Free energy of a mixed-spin Heisenberg cluster of six sites

Quantum spins a, d of size 5/2 and b, c, e, f of size 1 have H = ΣJ S·S′ = a·b + c·d + 2 (b·e + b·f + c·e + c·f + e·f). With ħ and Boltzmann's constant 1, bound F = −T ln Z at T = 5.

Bounds are rounded outwards (lower ones down, upper ones up), and the gaps between them come from the printed numbers.

There are 6² × 3⁴ = 2916 states. With X = S(S + 1) = 35/4 and 2, the means mₙ of Hⁿ over them are m₁ = 0, m₂ = ΣJ²XX′/3 = (2×2×(35/4) + 5×4×2²)/3 = 115/3 and, with two triangles, bef and cef, m₃ = (2/3)ΣΠ(JX) − ΣJ³XX′/6 = (2/3)(2×64) − 195/6 = 317/6. Exact integer traces give the next ones as 136721/36, 2625245/216, 226749155/432, 6471457559/2592.

Adding angular momenta, a·b ≥ −7/2, 2 (b·e + b·f + e·f) ≥ −6, c·d ≥ −7/2 and 2 c·(e + f) ≥ −6, so H ≥ −19. Parallel spins give the ceiling 15.

Z/2916 is the mean over the spectrum of φ(x) = exp(−(1/5)x), whose derivatives alternate in sign. A Gauss, Radau or Lobatto rule replaces the spectrum by a few weighted nodes with the same first K moments. It fixes none, one or both of those two ends as nodes, and the others are the roots of an orthogonal polynomial. By Hermite's remainder it overestimates Z if it has a node at −19, and otherwise underestimates it.
K = 2: Radau gives (115/1198) φ(−19) + 0.9040 φ(115/57) ≈ 4.291 + 0.604, so F ≥ −47.831.
   Radau gives (135/158) φ(−23/9) + (23/158) φ(15) ≈ 1.4245 + 0.0072, so F ≤ −41.684.
K = 3: Lobatto gives 0.04177 φ(−19) + 0.85754 φ(−0.83581) + 0.1007 φ(15) ≈ 1.8672 + 1.0136 + 0.0050, so F ≥ −45.189.
   Gauss, from the roots of 690x² − 951x − 26450, gives 0.55531 φ(−5.5405) + 0.4447 φ(6.919) ≈ 1.6818 + 0.1115, so F ≤ −42.810.
K = 4: Radau, from the roots of x² − 4.583x − 31.87, gives 0.01553 φ(−19) + 0.65315 φ(−3.801) + 0.33132 φ(8.384) ≈ 0.694 + 1.397 + 0.062, so F ≥ −43.725.
   Radau, from the roots of 687210x² + 2706825x − 17005102, gives 0.3728 φ(−7.320) + 0.5748 φ(3.381) + 0.05240 φ(15) ≈ 1.6117 + 0.2923 + 0.0026, so F ≤ −43.116.
K = 5: Lobatto, from the roots of x² + 0.9649647x − 27.23075, gives 0.007153 φ(−19) + 0.478481 φ(−5.72305) + 0.47269 φ(4.7581) + 0.04168 φ(15) ≈ 0.31975 + 1.50301 + 0.18251 + 0.00208, so F ≥ −43.374.
   Gauss, from the roots of x³ − 2.1699x² − 96.083x + 30.346, gives 0.22810 φ(−8.9476) + 0.6004 φ(0.3139) + 0.1715 φ(10.80) ≈ 1.3655 + 0.5639 + 0.0198, so F ≤ −43.226.
K = 6: Radau, from the roots of x³ − 5.78392x² − 79.5196x + 145.517, gives 0.003205 φ(−19) + 0.320108 φ(−7.46970) + 0.54391 φ(1.6838) + 0.1328 φ(11.57) ≈ 0.14327 + 1.42596 + 0.38840 + 0.01313, so F ≥ −43.282.
   Radau, from the roots of x³ + 4.57222x² − 69.5263x − 136.489, gives 0.146330 φ(−10.1127) + 0.5465691 φ(−1.83095) + 0.2786885 φ(7.37145) + 0.02841274 φ(15) ≈ 1.106 + 0.788 + 0.064 + 0.001, so F ≤ −43.252.

Twenty traces took 5 s. Gaps are relative to −T ln 2916 − F, which is 3.37 at the last row's midpoint.
K | F ≥ | F ≤ | gap
6 | −43.282 | −43.252 | 0.89%
7 | −43.2647 | −43.2592 | 0.16%
8 | −43.26125 | −43.26040 | 0.025%
9 | −43.26073 | −43.26059 | 0.0042%
10 | −43.260642 | −43.260625 | 0.00050%
11 | −43.2606308 | −43.2606289 | 5.6×10⁻⁵%
For the lower bound at K = 6, the bond-by-bond floor −27 gives −43.311, and the floor −13.93 from a certified diagonalization gives −43.269.

The susceptibility has χT = tr M²e^(−H/T)/Z, with M = ΣSᶻ. The same rules bound that trace, on the spectrum weighted by M², and it is divided by the opposite bound on Z. The mean of M² over all states is ΣX/3 = 17/2, that of M²H is (2/9)ΣJXX′ = 50/3, and higher powers of H give 21193/54, 263159/108, 30976483/648, 1659328135/3888. With K = 12:
T | F ≥ | F ≤ | χT ≥ | χT ≤
20 | −160.493 | −160.492 | 7.747 | 7.748
10 | −81.590 | −81.589 | 7.145 | 7.146
5 | −43.261 | −43.260 | 6.307 | 6.308
5/2 | −25.731 | −25.730 | 5.674 | 5.676
5/4 | −18.67 | −18.59 | 5.89 | 6.72